Two atoms in a one-dimensional trap with a point barrier

Atoms A and B of masses 4 and 1 move on a continuous line, each in a harmonic trap with ħ = ω = 1, at whose centre sits a fixed point barrier C. Pairs repel by gδ(x − x′), with g(AB) = 1, g(AC) = 10 and g(BC) = 1. E is the third level of odd parity.

Bounds are rounded outwards (lower ones down, upper ones up). Gaps come from the printed numbers.

In mass-scaled coordinates this is a plane oscillator, where a pair of reduced mass μ makes a δ line of strength γ = g√μ: 1√(4/5) = 0.89443 for AB, 10√4 = 20.000 for AC and 1√1 = 1.0000 for BC. Each ordering fills a wedge of angle φ, with cos²φ = (4/5) × 4/4² = 1/5 (63.435°) for BAC, cos²φ = (4/5) × 1/1² = 4/5 (26.565°) for ABC and φ = 90° for ACB. Free levels are 2, 2, 4, 4, 4, 4, 6, 6, …, and hard cores on all three pairs give 3 + 180°/90.000° in ACB, so 4 ≤ E ≤ 5.

Weinstein weakens each line by letting it act on only n Hermite modes. With G their free resolvent, each negative eigenvalue of 1/γ + G(ε) is a level lifted above ε. One mode for each line lifts this level by less than 0.01.

Rayleigh–Ritz with polynomials in each wedge's polar coordinates gives upper bounds. Gaps are relative to the shift from 4, about 0.322.
n | trial functions | lower | upper | gap | time
1 | hard cores | 4.00 | 5.00 | 311% | 0.14 s
2 | 18 | 4.32 | 4.58 | 81% | 0.17 s
4 | 60 | 4.32157 | 4.32206 | 0.15% | 0.24 s
8 | 126 | 4.321629 | 4.321641 | 0.0037% | 0.37 s
16 | 270 | 4.3216372 | 4.3216391 | 0.00059% | 0.92 s
32 | 432 | 4.32163866 | 4.32163903 | 0.00011% | 2.9 s
So 4.32163866 ≤ E ≤ 4.32163903. Eight modes give 4.254 without AB (whose trial ⟨V⟩ is 0.044), 4.034 without AC (whose trial ⟨V⟩ is 0.002) and 4.008 without BC (whose trial ⟨V⟩ is 0.257).

The same methods enclose the other low levels of this symmetry.
level | free | bounds (lower at n = 8) | all cores hard
lowest | 2 | [2.590490, 2.590508] | 1 + 180°/90.000° ≈ 3.000 in ACB
second | 2 | [3.193791, 3.193832] | 1 + 180°/63.435° ≈ 3.838 in BAC
fourth | 4 | [4.561442, 4.561483] | 1 + 360°/90.000° ≈ 5.000 in ACB
fifth | 4 | [5.122058, 5.122156] | 3 + 180°/63.435° ≈ 5.838 in BAC
sixth | 4 | [5.219497, 5.219551] | 1 + 360°/63.435° ≈ 6.675 in BAC

Scaling all couplings:
g(AB), g(AC), g(BC) | lower at n = 16 | upper
0.1, 1, 0.1 | 4.0325266 | 4.0325267
0.5, 5, 0.5 | 4.1630247 | 4.1630251
2, 20, 2 | 4.5694858 | 4.5694903
10, 100, 10 | 4.9145319 | 4.9145378